A wire network of eight cells at flux 1/12 per square

· 1 · ·
· 2 3 4
5 6 7 ·
8 · · ·

Equal digits mark the unit squares of one cell, and thin wires follow the cells' outlines. With f = 1/12 flux quanta per square, bound the lowest eigenvalue λ of (−i d/ds − a)², where a is the vector potential along a wire and junctions are Kirchhoff. In a superconductor, λ sets the Little–Parks shift of Tc.

Bounds are rounded outwards (lower ones down, upper ones up). Percentages come from the printed bounds.

From the picture's lower left corner, the junctions are at A(1, 3), B(2, 3), C(3, 3), D(1, 2), E(2, 2), F(3, 2), G(0, 1), H(1, 1), I(2, 1). A ring of length P whose flux is δ from an integer costs at least (2πδ/P)². Share out each wire's kinetic energy among rings:

cells enclosed | wires | P | flux | level | share | share×level ≥
1 | AB AB′ | 4 | 1/12 | π²/576 | 2/5 | 0.0068
4 | CF CF′ | 4 | 1/12 | π²/576 | 3/10 | 0.0051
5 | DG DH GH | 4 | 1/12 | π²/576 | 1/10 | 0.0017
7 | EF EI FI | 4 | 1/12 | π²/576 | 2/5 | 0.0068
8 | GH GH′ | 4 | 1/12 | π²/576 | 1/2 | 0.0085
1, 2 | AB′ AD BE DE | 6 | 1/6 | π²/324 | 2/5 | 0.0121
3, 4 | BC BE CF′ EF | 6 | 1/6 | π²/324 | 1/10 | 0.0030
5, 6 | DE DG EI GH HI | 6 | 1/6 | π²/324 | 1/10 | 0.0030
5, 8 | DG DH GH′ | 6 | 1/6 | π²/324 | 3/10 | 0.0091
2, 3, 4, 6 | AB AD BC CF′ DH EF EI HI | 10 | 1/3 | π²/225 | 1/5 | 0.0087
3, 4, 6, 7 | BC BE CF′ DE DH FI HI | 10 | 1/3 | π²/225 | 1/5 | 0.0087
1, 2, 3, 5, 6 | AB′ AD BC CF DG EF EI GH HI | 12 | 5/12 | 25π²/5184 | 1/10 | 0.0047
2, 3, 5, 6, 7 | AB AD BC CF DG FI GH HI | 10 | 5/12 | π²/144 | 1/10 | 0.0068
3, 4, 5, 6, 7 | BC BE CF′ DE DG FI GH HI | 12 | 5/12 | 25π²/5184 | 1/10 | 0.0047
1, 2, 3, 5, 6, 8 | AB′ AD BC CF DG EF EI GH′ HI | 14 | 1/2 | π²/196 | 1/10 | 0.0050
2, 3, 5, 6, 7, 8 | AB AD BC CF DG FI GH′ HI | 12 | 1/2 | π²/144 | 1/10 | 0.0068

No wire's shares may exceed 1 in all, and each wire collects share×level from every ring through it. The phase θ is for later.

wire | cells beside it | ℓ | θ = 2πf∫x dy | share used | cost per probability
AB | 1, 2 | 1 | 0 | 4/5 | 0.0068 + 0.0087 + 0.0068 + 0.0068 = 0.0291
AB′ | 1 | 3 | −π/6 | 1 | 0.0068 + 0.0121 + 0.0047 + 0.0050 = 0.0286
AD | 2 | 1 | −π/6 | 1 | 0.0121 + 0.0087 + 0.0047 + 0.0068 + 0.0050 + 0.0068 = 0.0441
BC | 3 | 1 | 0 | 1 | 0.0030 + 0.0087 + 0.0087 + 0.0047 + 0.0068 + 0.0047 + 0.0050 + 0.0068 = 0.0484
BE | 2, 3 | 1 | −π/3 | 4/5 | 0.0121 + 0.0030 + 0.0087 + 0.0047 = 0.0285
CF | 3, 4 | 1 | −π/2 | 7/10 | 0.0051 + 0.0047 + 0.0068 + 0.0050 + 0.0068 = 0.0284
CF′ | 4 | 3 | −2π/3 | 9/10 | 0.0051 + 0.0030 + 0.0087 + 0.0087 + 0.0047 = 0.0302
DE | 2, 6 | 1 | 0 | 4/5 | 0.0121 + 0.0030 + 0.0087 + 0.0047 = 0.0285
DG | 5 | 2 | 0 | 1 | 0.0017 + 0.0030 + 0.0091 + 0.0047 + 0.0068 + 0.0047 + 0.0050 + 0.0068 = 0.0418
DH | 5, 6 | 1 | −π/6 | 4/5 | 0.0017 + 0.0091 + 0.0087 + 0.0087 = 0.0282
EF | 3, 7 | 1 | 0 | 9/10 | 0.0068 + 0.0030 + 0.0087 + 0.0047 + 0.0050 = 0.0282
EI | 6, 7 | 1 | −π/3 | 9/10 | 0.0068 + 0.0030 + 0.0087 + 0.0047 + 0.0050 = 0.0282
FI | 7 | 2 | −π/2 | 9/10 | 0.0068 + 0.0087 + 0.0068 + 0.0047 + 0.0068 = 0.0338
GH | 5, 8 | 1 | 0 | 1 | 0.0017 + 0.0085 + 0.0030 + 0.0047 + 0.0068 + 0.0047 = 0.0294
GH′ | 8 | 3 | π/6 | 1 | 0.0085 + 0.0091 + 0.0050 + 0.0068 = 0.0294
HI | 6 | 1 | 0 | 1 | 0.0030 + 0.0087 + 0.0087 + 0.0047 + 0.0068 + 0.0047 + 0.0050 + 0.0068 = 0.0484

The cheapest wire bounds the whole, so λ ≥ 0.0282, set by DH, EF and EI. From above, London's trial state has constant modulus. If its phase winds (0, 0, 0, 0, 0, 0, 0, 0) times around the cells, its loop currents 2πj obey Kirchhoff's equations, with lengths as resistances and winding − flux as the source:

4j₁ − j₂ = −1/12
−j₁ + 4j₂ − j₃ − j₆ = −1/12
−j₂ + 4j₃ − j₄ − j₇ = −1/12
−j₃ + 4j₄ = −1/12
4j₅ − j₆ − j₈ = −1/12
−j₂ − j₅ + 4j₆ − j₇ = −1/12
−j₃ − j₆ + 4j₇ = −1/12
−j₅ + 4j₈ = −1/12

Thus j ≈ (−0.0355, −0.0585, −0.0566, −0.0350, −0.0434, −0.0588, −0.0497, −0.0317), and Σj×(right side) ≈ 0.03077. Times 4π², over the total length 24, this gives λ ≤ 0.05062. The windings (0, 0, 0, 0, 0, 0, 1, 0) give the next-lowest value, 0.3744.

Solving on each wire gives an exact count. The levels below k² number Σ⌊kℓ/π⌋ plus the negative pivots of the Hermitian matrix with diagonal Σ cot kℓ and off-diagonals −Σexp(iθ)/sin kℓ.

Here every kℓ is below π, so only the pivots count.

k | pivots, A to I | count
0.2241 | 10.0, 10.9, 8.17, 12.4, 12.7, 5.06, 7.14, 5.60, 0.00080 | 0
0.2242 | 10.0, 10.9, 8.17, 12.4, 12.7, 5.06, 7.14, 5.59, −0.0042 | 1

The count gives 0.050220 ≤ λ ≤ 0.050266. The rings reach 56% of that upper bound, and London's exceeds it by 0.70%.

The three methods at this and other fields:

flux f | rings' bound, best shares | λ | London's bound | windings
1/16 | 0.0166 | 0.0283 to 0.0284 | 0.0285 | (0, 0, 0, 0, 0, 0, 0, 0)
1/12 | 0.0295 | 0.050220 to 0.050266 | 0.0507 | (0, 0, 0, 0, 0, 0, 0, 0)
1/8 | 0.0627 | 0.111 to 0.112 | 0.114 | (0, 0, 0, 0, 0, 0, 0, 0)
3/16 | 0.108 | 0.227 to 0.228 | 0.257 | (0, 0, 0, 0, 0, 0, 0, 0)
1/4 | 0.184 | 0.298 to 0.299 | 0.401 | (0, 0, 0, 0, 0, 1, 0, 0)
3/8 | 0.178 | 0.442 to 0.443 | 0.532 | (0, 0, 1, 0, 0, 1, 0, 0)
1/2 | 0.308 | 0.484 to 0.485 | 0.567 | (0, 1, 0, 1, 1, 0, 1, 0)